Consistent marginals for the spin-3/2 XXZ chain with a field along x and a three-spin term

Each site n ∈ ℤ has a spin Sₙ of length 3/2 (ħ = 1), and

H = Σₙ [SˣₙSˣₙ₊₁ + SʸₙSʸₙ₊₁ + 1.5 SᶻₙSᶻₙ₊₁ − 1.5 Sˣₙ + SˣₙSᶻₙ₊₁Sˣₙ₊₂ + SʸₙSᶻₙ₊₁Sʸₙ₊₂].

Bound the ground-state energy per site, e, by requiring a cluster's density matrix to look translation invariant.

Gaps and percentages come from the printed, rounded numbers, unless stated otherwise.

On S₁S₂S₃, sharing each term equally among its copies gives

K = (1/2) (Sˣ₁Sˣ₂ + Sʸ₁Sʸ₂ + Sˣ₂Sˣ₃ + Sʸ₂Sʸ₃) + (3/4) (Sᶻ₁Sᶻ₂ + Sᶻ₂Sᶻ₃) − (1/2) (Sˣ₁ + Sˣ₂ + Sˣ₃) + Sˣ₁Sᶻ₂Sˣ₃ + Sʸ₁Sᶻ₂Sʸ₃,

whose translates add up to H. The lowest of the 64 levels of K is −6.2381. So e ≥ −6.239 (bounds are verified and rounded outwards). Averaged over translations, the true state has the same reduced density matrix (marginal) on S₁S₂ and S₂S₃, and minimizing ⟨K⟩ under that condition raises the bound to −4.555. To see what matters, each row below requires one more operator to have the same mean on all its copies in the cluster. Each was picked for its gain and simplicity, from up to 13 tried at that step. Any last rows that gained almost nothing are left out.

operator | copies' means in the previous optimal density matrix | e ≥ | part of the full gain so far | lost if only this row is dropped (from unrounded values)
(Sᶻₙ)² | 0.83, 2.03, 0.83 | −5.192 | 62% | 34%
Sˣₙ | 1.23, −0.79, 1.23 | −4.722 | 90% | 12%
(Sˣₙ)² | 0.85, 1.19, 0.85 | −4.694 | 92% | 0.8%
Sᶻₙ | 0.19, −0.62, 0.19 | −4.673 | 93% | 3%
Sᶻₙ(Sᶻₙ₊₁)² | −0.12, 0.17 | −4.633 | 95% | 2%

The multipliers of these conditions add terms that cancel between translates. Rounded, they give the certificate

K′ = 0.5 (Sˣ₁Sˣ₂ + Sʸ₁Sʸ₂) + 0.5 (Sˣ₂Sˣ₃ + Sʸ₂Sʸ₃) + 0.75 Sᶻ₁Sᶻ₂ + 0.75 Sᶻ₂Sᶻ₃ − 0.3 Sˣ₁ − 0.9 Sˣ₂ − 0.3 Sˣ₃ + Sˣ₁Sᶻ₂Sˣ₃ + Sʸ₁Sᶻ₂Sʸ₃ − 0.4 (Sᶻ₁)² + 0.8 (Sᶻ₂)² − 0.4 (Sᶻ₃)² − 0.1 (Sˣ₁)² + 0.1 (Sˣ₂)² + 0.2 Sᶻ₁ − 0.4 Sᶻ₂ + 0.2 Sᶻ₃ − 0.2 Sᶻ₁(Sᶻ₂)² + 0.2 Sᶻ₂(Sᶻ₃)².

The lowest of the 64 levels of K′ is −4.6944. So e ≥ −4.695. The last row's −4.633 uses the multipliers before rounding, and the full −4.555 uses all the conditions, in separate certificates.

Matrix-product states of bond dimension χ give e ≤ −4.292 (χ = 2), −4.308 (χ = 4) and −4.310 (χ = 8 to 32). The best product state found has −4.055, so the correlation energy is about 0.255. The table's three lower bounds impose no condition, equal means for the terms of H, and equal marginals. The gap from the third to −4.310 is given relative to the correlation energy.

cluster | states | no condition | terms of H | marginals | gap | time
S₁S₂S₃ | 64 | −6.239 | −5.629 | −4.555 | 96% | 0.4 s
S₁…S₄ | 256 | −4.600 | −4.479 | −4.398 | 35% | 4 s

Hence −4.398 ≤ e ≤ −4.310. The lower bound comes from the marginals on S₁…S₄, by a separate certificate that is not printed. On S₁…S₄, operators outside H close 48% of the gap left at −4.479.

uncertified mean | optimum on 3 spins | on 4 | trial state
SˣₙSˣₙ₊₁ + SʸₙSʸₙ₊₁ | −1.215 | −0.955 | −0.741
SᶻₙSᶻₙ₊₁ | −1.021 | −1.113 | −1.311
Sˣₙ | 0.387 | 0.415 | 0.428
SˣₙSᶻₙ₊₁Sˣₙ₊₂ + SʸₙSᶻₙ₊₁Sʸₙ₊₂ | −1.228 | −1.151 | −0.961
(Sᶻₙ)² | 1.476 | 1.555 | 1.689
(Sˣₙ)² | 1.229 | 1.173 | 1.198
Sᶻₙ | −0.291 | −0.310 | −0.264
Sᶻₙ(Sᶻₙ₊₁)² | 0.004 | 0.041 | 0.040

The optimum has entropy 0.63 bits on S₁S₂S₃ but 1.75 on S₁S₂, a drop that no translation-invariant state can have. On S₁…S₄ the drop is 1.5 bits.

With coefficient g on O = SˣₙSᶻₙ₊₁Sˣₙ₊₂ + SʸₙSᶻₙ₊₁Sʸₙ₊₂, equal marginals within S₁S₂S₃ and freshly optimized trial states with χ ≤ 16 give:

g | e ≥ | e ≤ | product state | gap | ⟨O⟩ at the optimum | in the trial state
0.25 | −3.976 | −3.907 | −3.621 | 24% | −0.324 | −0.145
0.5 | −4.092 | −3.970 | −3.696 | 45% | −0.606 | −0.376
1 | −4.555 | −4.310 | −4.055 | 96% | −1.228 | −0.961
1.5 | −5.253 | −4.883 | −4.616 | 139% | −1.539 | −1.294
2 | −6.093 | −5.577 | −5.280 | 174% | −1.822 | −1.465